Completing the square for H₄³⁺ as a rectangle

Nuclei 1,2 (charge 1) are at height z = 1.44, 0.6 from the z axis, at azimuths 0° and 180°; nuclei 3,4 (charge 1) are at height z = −1.44, 0.6 from the z axis, at azimuths 0° and 180°. They are held fixed. An electron in ℝ³, at distances r₁, …, r₄ from them, has H = −½Δ − 1/r₁ − 1/r₂ − 1/r₃ − 1/r₄ in atomic units. We bound its ground energy E from below by an inequality that holds point by point.

Bounds are rounded outwards (lower ones down, upper ones up), and the proved floor on W also leaves a small margin. Gaps, and the percentages of them closed, come from the printed numbers.

For any real vector field F, ‖∇ψ + Fψ‖² ≥ 0 shows that E is at least the infimum of W = V + ½div F − ½|F|², V being H's potential. With unit vectors uᵢ pointing away from the nuclei, div uᵢ = 2/rᵢ. So F = u₁ + u₂ + u₃ + u₄ cancels V exactly, but reaches |F| = 4 far away and proves only E ≥ −8.

The point group D₂h makes all 4 sites equivalent. The distances are
site | to 1 | to 2 | to 3 | to 4
1 | 0 | 1.2 | 2.88 | 3.12

Keep those cusps but let F = Σ fᵢuᵢ weaken with tᵢ = rᵢ/(rᵢ + 2). Then V + ½div F = Σ [(fᵢ − Zᵢ)/rᵢ + ½uᵢ·∇fᵢ], Zᵢ being the charges. Tuning the coefficients, and then searching among round ones nearby, gives
f₁ = 1 − 1.5t₁ − 2.5t₁² + 2t₁t₂ + 1.5t₁t₃,
and the others by symmetry. Far away every t is 1, so Σ fᵢ = 4×0.5 = 2 and W = −2. At some nearer points, in floating point, with W from the two rounded columns before it:
point | all tᵢ | all fᵢ | V + ½div F | ½F² | W
centroid | 0.44 0.44 0.44 0.44 | 0.53 0.53 0.53 0.53 | −1.825 | 0.000 | −1.825
midway 1–2 | 0.23 0.23 0.60 0.60 | 0.83 0.83 0.14 0.14 | −1.756 | 0.035 | −1.791
midway 1–3 | 0.42 0.48 0.42 0.48 | 0.60 0.45 0.60 0.45 | −1.709 | 0.163 | −1.872
2 beyond 1, seen from the centroid | 0.50 0.57 0.71 0.72 | 0.73 0.51 0.24 0.26 | −0.649 | 1.438 | −2.087
At a nucleus W stays finite, but can depend on the direction of approach: −1.98 ± 0.33 at 1. The lowest value that a search finds is −2.349, at the distances 0.31, 1.5, 2.9, 3.3 from the nuclei. Points prove nothing between them, so interval arithmetic covers space, up to symmetry, with about 20000 boxes, and proves W ≥ −2.36 in all of them and beyond. Hence E ≥ −2.36.

W is concave in the coefficients, so tuning them is a convex problem. The proved floors below come from unrounded coefficients, tuned with a penalty on their size and a margin far away to spare boxes; the last column is the optimum without those, on sample points and uncertified. If ten million boxes give no proof, the penalty is raised, and the table counts only the last try. Gaps are measured from the top of −2.1446 ≤ E ≤ −2.1429, which 19 Sturmian shells give in 2.9 s.
terms in fᵢ | coefficients | E ≥ | gap/(−E) | boxes | time | optimum
tᵢ | 1 | −3.62 | 69% | 1000 | 0.3 s | −3.60
up to tᵢ² | 2 | −3.34 | 56% | 3000 | 0.2 s | −3.29
up to tᵢ⁴ | 4 | −2.56 | 19% | 20000 | 0.2 s | −2.55
up to tᵢ², tᵢtⱼ | 5 | −2.32 | 8.3% | 40000 | 0.4 s | −2.31
up to tᵢ³, tᵢtⱼ | 6 | −2.28 | 6.4% | 400000 | 1.6 s | −2.27
up to tᵢ⁴, tᵢtⱼ, tᵢ²tⱼ, tᵢtⱼ² | 13 | −2.202 | 2.8% | 900000 | 2.5 s | −2.196

From the optimum −3.29, two more powers of tᵢ close 65% of the gap, and the products tᵢtⱼ instead close 85%. In the second row, 92% of the optimum's Lagrange multipliers sit within 0.1 of {1–4}, where W swings over −2.26 ± 1.03 with the direction. With the products that swing is ± 0.32. Leaving out one product and its symmetric partners lowers the optimum −2.31 to −2.36 for t₁t₂ (1.2 apart), but widens the fourth row's optimal gap by under a fifth for t₁t₃ (2.88 apart) or t₁t₄ (3.12 apart).